Low levels of the Cornell potential for strangeonium, bounded by tangent power laws

In the continuum in three dimensions, H = −2∇² + V(r), in GeV and GeV⁻¹, for two quarks of mass 0.5, with V(r) = −0.4/r + 0.15r. A level (n,ℓ) has n radial nodes and angular momentum ℓ. Bound (0,0), (0,1), (1,0), (1,1), (0,3), (2,0), (1,2), (0,4) and (2,1), with errors relative to each level's kinetic energy.

Bounds are rounded outwards (lower ones down, upper ones up). Errors and gaps come from the printed numbers.

Here V′ = 0.4/r² + 0.15 is positive, and V″ = −0.8/r³. If V is a convex function of h(r), each tangent c + a h lies below V and bounds every level from below, by min–max. Concavity gives upper bounds. Any contact radius t is valid. The tables round the best t, and give the tangent's a and c, the level in the potential a h, and the bound that results. Errors are measured from the middle of the node count's intervals, in the last table.

For h = −1/r, rV″ + 2V′ = 0.3 is positive, so V is convex in h. Then a = 0.4 + 0.15t² and c = 0.3t. The Coulomb levels give E ≥ c − 0.125a²/N², with N = n + ℓ + 1. This is best where t³V′ = 0.4t + 0.15t³ equals 4N².
level | N | t | a | c | level of a h | lower | error
(0,0) | 1 | 2.7 | 1.4935 | 0.8100 | −0.2788 | 0.531 | 46%
(0,1) | 2 | 4.6 | 3.574 | 1.3800 | −0.3992 | 0.980 | 30%
(1,0) | 2 | 4.6 | 3.574 | 1.3800 | −0.3992 | 0.980 | 72%
(1,1) | 3 | 6.1 | 5.9815 | 1.8300 | −0.4969 | 1.333 | 55%
(0,3) | 4 | 7.4 | 8.614 | 2.2200 | −0.5797 | 1.640 | 17%
(2,0) | 3 | 6.1 | 5.9815 | 1.8300 | −0.4969 | 1.333 | 81%
(1,2) | 4 | 7.4 | 8.614 | 2.2200 | −0.5797 | 1.640 | 45%
(0,4) | 5 | 8.6 | 11.494 | 2.5800 | −0.6606 | 1.919 | 14%
(2,1) | 4 | 7.4 | 8.614 | 2.2200 | −0.5797 | 1.640 | 67%

For h = r², rV″ − V′ = −1.2/r² − 0.15 is negative, so V is concave in h. Then a = 0.2/t³ + 0.075/t and c = 0.075t − 0.6/t. The oscillator gives E ≤ c + M√(2a), with M = 4n + 2ℓ + 3. This is best where t³V′ = 0.4t + 0.15t³ equals M².
level | M | t | a | c | level of a h | upper | error
(0,0) | 3 | 3.7 | 0.02422 | 0.1153 | 0.6603 | 0.776 | 28%
(0,1) | 5 | 5.3 | 0.015494 | 0.2843 | 0.8802 | 1.165 | 13%
(1,0) | 7 | 6.8 | 0.011665 | 0.4218 | 1.0692 | 1.491 | 26%
(1,1) | 9 | 8 | 0.0097656 | 0.5250 | 1.2578 | 1.783 | 19%
(0,3) | 9 | 8 | 0.0097656 | 0.5250 | 1.2578 | 1.783 | 6.6%
(2,0) | 11 | 9.2 | 0.0084090 | 0.6248 | 1.4265 | 2.052 | 25%
(1,2) | 11 | 9.2 | 0.0084090 | 0.6248 | 1.4265 | 2.052 | 15%
(0,4) | 11 | 9.2 | 0.0084090 | 0.6248 | 1.4265 | 2.052 | 5.3%
(2,1) | 13 | 10.3 | 0.0074646 | 0.7142 | 1.5884 | 2.303 | 21%

For h = r, V″ = −0.8/r³ is negative, so V is concave in h. Then a = 0.4/t² + 0.15 and c = −0.8/t. By scaling, E ≤ c + 2ε(0.5a)^(2/3), where ε is a node-count bound for −∇² + r.
level | ε | t | a | c | level of a h | upper | error
(0,0) | 2.3382 | 3.5 | 0.18265 | −0.2286 | 0.9484 | 0.720 | 11%
(0,1) | 3.3613 | 5.1 | 0.16538 | −0.1569 | 1.2760 | 1.120 | 2.9%
(1,0) | 4.088 | 6.3 | 0.16008 | −0.1270 | 1.5185 | 1.392 | 7.4%
(1,1) | 4.8845 | 7.6 | 0.156925 | −0.1053 | 1.7904 | 1.686 | 3.1%
(0,3) | 5.051 | 7.9 | 0.1564092 | −0.10127 | 1.84741 | 1.7462 | 0.62%
(2,0) | 5.5206 | 8.6 | 0.155408 | −0.0930 | 2.0105 | 1.918 | 5.2%
(1,2) | 5.6298 | 8.8 | 0.15517 | −0.0909 | 2.0482 | 1.958 | 1.7%
(0,4) | 5.7945 | 9.1 | 0.154830 | −0.08791 | 2.10505 | 2.0172 | 0.38%
(2,1) | 6.2077 | 9.7 | 0.1542512 | −0.08247 | 2.24954 | 2.168 | 2.7%

A validated node count gives the true levels. They are shown with the gap between the best bounds above, the uncertified kinetic energy and mean radius, and the local power 1 + rV″/V′ there:
level | E between | envelope gap | ⟨T⟩ | ⟨r⟩ | power
(0,0) | 0.6829 and 0.6830 | 57% | 0.332 | 3.38 | 0.62
(0,1) | 1.1073 and 1.1074 | 33% | 0.429 | 5.12 | 0.82
(1,0) | 1.3533 and 1.3534 | 79% | 0.520 | 6.24 | 0.87
(1,1) | 1.6670 and 1.6671 | 59% | 0.603 | 7.57 | 0.91
(0,3) | 1.74236 and 1.74237 | 17% | 0.617 | 7.87 | 0.92
(2,0) | 1.8826 and 1.8827 | 86% | 0.682 | 8.55 | 0.93
(1,2) | 1.9461 and 1.9462 | 46% | 0.687 | 8.78 | 0.93
(0,4) | 2.01452 and 2.01453 | 14% | 0.703 | 9.06 | 0.94
(2,1) | 2.1478 and 2.1479 | 70% | 0.756 | 9.68 | 0.94

Of the eight steps between these levels in order of energy, the envelopes prove (0,0) < (0,1). Convexity in −1/r itself (Baumgartner–Grosse–Martin) puts (1,0) above (0,1), (2,0) above (1,1), (1,2) above (0,3) and (2,1) above (1,2), in fact by 0.25, 0.22, 0.20 and 0.20. Concavity in r² puts (1,1) below (0,3), (2,0) below (1,2) and (1,2) below (0,4), in fact by 0.075, 0.064 and 0.068.